Is there a bond in the 4fφ state of NeH¹⁰⁺?

An electron in ℝ³ has H = −½Δ − 10/r_A − 1/r_B in atomic units, with A and B fixed R apart. In ξ = (r_A+r_B)/R and η = (r_B−r_A)/R, the level that becomes 4f in the united atom, 4fφ, has axial angular momentum m = 3, no node in ξ and no node in η. With its energy E(R), does W = E + 10/R have a well, or dip under its limit at infinite R?

Bounds are rounded outwards (lower ones down, upper ones up), with R²E rounded down, distances after "good to" up and chords' coefficients to the nearest. The percentage and the limit on t come from the printed numbers, and are rounded down.

At large R, 4fφ becomes A's n = 4 parabolic state with n₁ = 0, n₂ = 0, at −25/8. There W ≈ −25/8 + 9/R + 6/(5R³) (uncertified), which repels at long range through the charges 1 and 9 of the fragments.

With E = −2p²/R², 2r_Ar_B(H−E) is the sum of X = −∂(ξ²−1)∂ + 9/(ξ²−1) + p²(ξ²−1) − 11Rξ on ξ > 1 and Y = −∂(1−η²)∂ + 9/(1−η²) + p²(1−η²) − 9Rη on |η| < 1. X's lowest eigenvalue α and Y's lowest β grow with p and cancel at the level, so 4fφ lies above a trial energy exactly when α + β > 0 there. On Laguerre and Legendre series, X and Y are diagonal plus a sum of squares. Dropping the squares beyond a cut gives exact floors under α and β, and zeroing the coefficients beyond it gives ceilings. At R = 27.2, cuts at N Laguerre and L Legendre terms give:
N | L | W ≥ | W ≤ | above −25/8?
2 | 12 | −5.608 | −2.533 | undecided
2 | 14 | −4.271 | −2.685 | undecided
2 | 16 | −3.246 | −2.758 | undecided
2 | 18 | −2.864 | −2.785 | yes
2 | 20 | −2.804 | −2.792 | yes
2 | 23 | −2.795 | −2.793 | yes

By the virial theorem the product RE falls as R grows, with slope −⟨−½Δ⟩. So a floor under E at R keeps W ≥ −25/8 inwards as far as (RE + 10)/(−25/8). From R = 30:
E(30) ≥ −3.16, so RW ≥ 30×(−3.16) + 10 = −84.8, good to 27.2.
E(27.2) ≥ −3.17, so RW ≥ 27.2×(−3.17) + 10 = −76.224, good to 24.4.
E(24.4) ≥ −3.17, so RW ≥ 24.4×(−3.17) + 10 = −67.348, good to 21.6.
E(21.6) ≥ −3.18, so RW ≥ 21.6×(−3.18) + 10 = −58.688, good to 18.8.
E(18.8) ≥ −3.18, so RW ≥ 18.8×(−3.18) + 10 = −49.784, good to 16.
E(16) ≥ −3.19, so RW ≥ 16×(−3.19) + 10 = −41.04, good to 13.2.
E(13.2) ≥ −3.21, so RW ≥ 13.2×(−3.21) + 10 = −32.372, good to 10.4.
E(10.4) ≥ −3.23, so RW ≥ 10.4×(−3.23) + 10 = −23.592, good to 7.6.
E(7.6) ≥ −3.26, so RW ≥ 7.6×(−3.26) + 10 = −14.776, good to 4.8.
E(4.8) ≥ −3.33, so RW ≥ 4.8×(−3.33) + 10 = −5.984, good to 2.
E(2) ≥ −3.53, so RW ≥ 2×(−3.53) + 10 = 2.94, which isn't negative.
These 11 steps (70 ms) prove W ≥ −25/8 for all R ≤ 30. They exclude neither a well above −25/8 nor one beyond 30. The 9/R alone would allow steps of 9/(25/8) ≈ 2.88; the first is 2.8, and the shortest but the last 2.8.

As the lowest level of its symmetry, 4fφ also has a concave R²E, since in lengths scaled by R it is the minimum of expectation values that are linear in R. So its chords are floors, and 5 of them (with coefficients shown rounded) do the same work:
0 to 2: R²E from 0 to −14.1, so W ≥ 2.95/R ≥ 1.4750
2 to 5: R²E from −14.1 to −82.91, so W ≥ 31.7733/R² − 12.9367/R ≥ −1.3169
5 to 10: R²E from −82.91 to −322.39, so W ≥ 156.57/R² − 37.896/R ≥ −2.2931
10 to 20: R²E from −322.39 to −1269.95, so W ≥ 625.17/R² − 84.756/R ≥ −2.8727
20 to 30: R²E from −1269.95 to −2842.47, so W ≥ 1875.09/R² − 147.252/R ≥ −2.8910

At R = 27.2, E ≤ −3.1617 lies at least 0.0367 under −25/8, which is at least 9.98% of the repulsion 10/27.2. Multiplying both charges by t and dividing R by t multiplies E by t² and the repulsion by t³, so 4fφ would dip under its limit for t < 0.0998.